A two-dimensional donor in a disc with a magnetic field: Temple and Lehmann bounds

In effective atomic units, H = ½(−i∇ + A)² − 1/r acts in the 2D continuum region r < 8, with ψ = 0 at r = 8. The vector potential A_φ = 0.05r describes a uniform field B = 0.1. States go as e^(imφ). Enclose E, the lowest level with m = −1. Levels are counted within that sector.

Bounds, including intermediate ones, are rounded outwards (lower ones down, upper ones up). Gaps and percentages come from the printed numbers.

If E < ρ ≤ E₂, the second level, then (H − E)(H − ρ) ≥ 0. That gives Temple's E ≥ ⟨H⟩ − variance/(ρ − ⟨H⟩) whenever ⟨H⟩ < ρ. Here ½(m/r + A_φ)² = 0.5/r² − 0.05 + 0.00125r². The terms −0.05 + 0.00125r² are at least −0.05. Removing the wall at r = 8 lowers every level, to the Coulomb level n = 1 + 3/2 = 5/2, so E₂ ≥ −1²/(2·2.5²) − 0.05 = −0.1300. A share 0.76 of the kinetic energy holds −1/r above its level n = 3/2, −(2/9)/0.76. The other 0.24 sees the empty cavity, whose second level exceeds 0.3845, so E₂ ≥ 0.24·0.3845 − (2/9)/0.76 − 0.05 ≥ −0.2502. The tangent 1/r ≤ (15/32)/r² + 8/15 turns the empty cavity's Bessel order 1 into 1/4. That function's second positive zero exceeds 5.906, so E₂ ≥ 5.906²/128 − 8/15 − 0.05 ≥ −0.3109. Take ρ = −0.13.

Put r = 8x and write the radial function as r f(x). On 0 < x < 1,
  Hf = [−25x f″ − 75f′ − (400 + 160x − 256x³)f]/(3200x).
The measure is x³ dx, and f needs f(1) = 0. The first four basis functions are
  f₁ = 1 − x,  Hf₁ = −(13/128)/x + 3/40 + (1/20)x + (2/25)x² − (2/25)x³
  f₂ = x − x²,  Hf₂ = −(3/128)/x − 1/16 + (3/40)x + (1/20)x² + (2/25)x³ − (2/25)x⁴
  f₃ = x² − x³,  Hf₃ = −1/16 − (1/128)x + (3/40)x² + (1/20)x³ + (2/25)x⁴ − (2/25)x⁵
  f₄ = x³ − x⁴,  Hf₄ = −(15/128)x + (1/16)x² + (3/40)x³ + (1/20)x⁴ + (2/25)x⁵ − (2/25)x⁶
i, j | ⟨fᵢ, fⱼ⟩ | ⟨fᵢ, Hfⱼ⟩ | ⟨Hfᵢ, Hfⱼ⟩
1, 1 | 1/60 | −691/268800 | 4953763/6451200000
1, 2 | 1/105 | −863/806400 | ≈4.05836814e-4
2, 2 | 1/168 | −1429/4032000 | ≈2.82284240e-4
1, 3 | 1/168 | −977/2016000 | ≈2.76674819e-4
2, 3 | 1/252 | −547/7392000 | ≈2.53405804e-4
3, 3 | 1/360 | 1151/12672000 | ≈2.70861750e-4
1, 4 | 1/252 | −549/2464000 | ≈2.25814038e-4
2, 4 | 1/360 | 983/22176000 | ≈2.50968164e-4
3, 4 | 1/495 | 36103/230630400 | ≈2.94083197e-4
4, 4 | 1/660 | 46289/230630400 | ≈3.34426579e-4

Alone, f₁ has ⟨H⟩ = −691/4480 ≈ −0.15424 and variance 0.022283. Subtracting 0.022283/0.02424 ≈ 0.919 gives E ≥ −1.074.
The 2×2 secular equation 3456000ε² + 334920ε − 95191 = 0 has roots −0.22134 and 0.12444 (rounded up), so E ≤ −0.22134. Lehmann's vector, which maximizes the Temple bound, is near
  f = 3f₁ − 2f₂ = 3 − 5x + 2x²,
  Hf = −(33/128)/x + 7/20 + (7/50)x² − (2/5)x³ + (4/25)x⁴,
with ⟨H⟩ = −47221/240000 ≈ −0.1968 and variance 0.01454. Subtracting 0.01454/0.0668 ≈ 0.218 gives E ≥ −0.415.
The 3×3 secular equation ε³ − 0.390398ε² − 0.144764ε + 0.00382362 ≈ 0 has roots −0.24995, 0.024854 and 0.61551 (rounded up), so E ≤ −0.24995. Lehmann's vector is near
  f = 6f₁ − 11f₂ + 6f₃ = 6 − 17x + 17x² − 6x³,
  Hf = −(45/128)/x + 61/80 − (183/320)x + (19/50)x² − (53/50)x³ + (34/25)x⁴ − (12/25)x⁵,
with ⟨H⟩ ≈ −0.2361 and variance 0.009875. Subtracting 0.009875/0.1061 ≈ 0.0931 gives E ≥ −0.3292.
The 4×4 secular equation ε⁴ − 1.580986ε³ + 0.1310600ε² + 0.1455551ε − 0.002353458 ≈ 0 has roots −0.25668, 0.015983, 0.40490 and 1.4168 (rounded up), so E ≤ −0.25668. Lehmann's vector is near
  f = 17f₁ − 53f₂ + 61f₃ − 24f₄ = 17 − 70x + 114x² − 85x³ + 24x⁴,
  Hf = −(31/64)/x + 31/40 − (101/128)x + (357/200)x² − (87/20)x³ + (198/25)x⁴ − (34/5)x⁵ + (48/25)x⁶,
with ⟨H⟩ ≈ −0.2548 and variance 0.002947. Subtracting 0.002947/0.1248 ≈ 0.0236 gives E ≥ −0.2784.

More polynomials close the gap, which is given relative to Δ = E₂ − E ≈ 0.274:
functions | Ritz upper | Temple with Ritz's vector | Lehmann lower | gap/Δ | seconds
1 | −0.15 | −1.08 | −1.08 | 3.4 | 0.005
2 | −0.22 | −0.48 | −0.40 | 0.66 | 0.003
3 | −0.249 | −0.356 | −0.320 | 0.26 | 0.003
4 | −0.256 | −0.283 | −0.277 | 0.077 | 0.007
6 | −0.25760 | −0.25785 | −0.25775 | 5.5e-4 | 0.009
8 | −0.25760802 | −0.25760862 | −0.25760832 | 1.1e-6 | 0.01
11 | −0.2576080317832 | −0.2576080317995 | −0.2576080317896 | 2.3e-11 | 0.02

The lower bound that each floor gives, with four functions (the last is min Hψ/ψ for a polynomial with one node):
floor | ρ | Lehmann
free atom | −0.13 | −0.2763
shared kinetic energy | −0.2502 | −0.6553
inverse-square tangent | −0.3109 | no bound
local energy | 0.015 | −0.2629
At ρ = −0.13, raising the lower bound from −0.277 to −0.2576080317896 closes 92% of the 4-function gap.

Local-energy bounds on the lowest level at five values of m:
m | lower | upper
1 | −0.15761 | −0.15760
0 | −1.99954 | −1.99953
−1 | −0.25761 | −0.25760
−2 | −0.09920 | −0.09919
−3 | −0.00061 | −0.00060
So E lies above the lowest level of m = 0, and below every level of m = 1, −2 and −3.